The best order of 6 unequal line charges in a quartic well

6 classical particles move on the x axis: 4 of kind A (charge q = 2, trap energy 0.5x⁴) and 2 of kind B (charge q = 3, trap energy 0.75x⁴). A pair at distance r adds −qq′ ln r. Find the order in the ground state, and enclose its energy E₀.

Bounds, including the cost of other orders, are rounded outwards (lower ones down, upper ones up), and the closest rival's energy down and its slack up. Percentages come from the printed bounds.

In a fixed order each pair energy is convex in x′ − x, so it lies above its tangent at trial positions, a constant force qq′/r. The particles then decouple. With G the net force on one from the others, minimizing qx⁴/4 − Gx gives E ≥ E_trial − Σ [qx⁴/4 − Gx + ¾(G⁴/q)^(1/3)] for that whole order. Take BAAAAB at −1.87, −1.16, −0.43, 0.43, 1.16, 1.87. For each later particle, a row gives the distance, the pair energy and the force on that particle.
B₁ | 0.71, 2.05494, 8.451 | 1.44, −2.18786, 4.167 | 2.3, −4.99745, 2.609 | 3.03, −6.65138, 1.98 | 3.74, −11.87177, 2.406
A₂ | 0.73, 1.25884, 5.479 | 1.59, −1.85494, 2.516 | 2.32, −3.36627, 1.724 | 3.03, −6.65138, 1.98
A₃ | 0.86, 0.60329, 4.651 | 1.59, −1.85494, 2.516 | 2.3, −4.99745, 2.609
A₄ | 0.73, 1.25884, 5.479 | 1.44, −2.18786, 4.167
A₅ | 0.71, 2.05494, 8.451
particle | G | qx³ | slack
B₁ | −19.613 | −19.618 | 3.4×10⁻⁷
A₂ | −3.248 | −3.122 | 0.00098
A₃ | −0.13 | −0.159 | 0.00040
A₄ | 0.13 | 0.159 | 0.00040
A₅ | 3.248 | 3.122 | 0.00098
B₆ | 19.613 | 19.618 | 3.4×10⁻⁷
The rows' pair energies sum to −23.65352 − 10.61375 − 6.2491 − 0.92902 + 2.05494, and the trap adds 20.18729. The minimum for BAAAAB is therefore in [−19.2060, −19.2031].

trial for BAAAAB | lower | upper | gap/(Σ_pairs qq′)
equal spacing 0.7 from −1.75, matched to the equilibrium | −20.4 | −18.3 | 2.6%
equilibrium rounded to 0.1 | −19.76 | −19.10 | 0.81%
equilibrium rounded to 0.01 | −19.2060 | −19.2031 | 0.0036%
equilibrium rounded to 0.001 | −19.203726 | −19.203684 | 5.2×10⁻⁵%
Here Σ_pairs qq′ = 81.

The closest rival, ABAAAB, taken at −1.99, −1.31, −0.45, 0.42, 1.16, 1.87, has the unbalanced forces −0.144, −0.136, 0.088, 0.034, 0.016, −0.058, so it can't go below its energy less its slack, −19.052 − 0.006 = −19.058. Certifying all 9 orders (up to reflection) at their equilibria, in interval arithmetic, took 0.01 s.
rank | order | spacings | E, at least
1 | BAAAAB | 0.71, 0.73, 0.86, 0.73, 0.71 | −19.203691
2 | ABAAAB | 0.68, 0.87, 0.87, 0.74, 0.71 | −19.052
3 | ABAABA | 0.68, 0.87, 0.88, 0.87, 0.68 | −18.898
4 | AAAABB | 0.56, 0.65, 0.83, 0.98, 0.84 | −18.874
5 | AABAAB | 0.56, 0.80, 1.04, 0.75, 0.71 | −18.693
6 | AAABAB | 0.56, 0.66, 1.02, 0.91, 0.71 | −18.538
7 | AABABA | 0.56, 0.80, 1.05, 0.88, 0.68 | −18.535
8 | AAABBA | 0.56, 0.66, 1.02, 1.05, 0.69 | −18.370
9 | AABBAA | 0.57, 0.81, 1.24, 0.81, 0.57 | −18.16
The first equilibrium's energy is at most −19.203690. So −19.203691 ≤ E₀ ≤ −19.203690, and the ground state is BAAAAB. Any inequivalent order costs at least 0.15 more, about 0.19% of Σ_pairs qq′.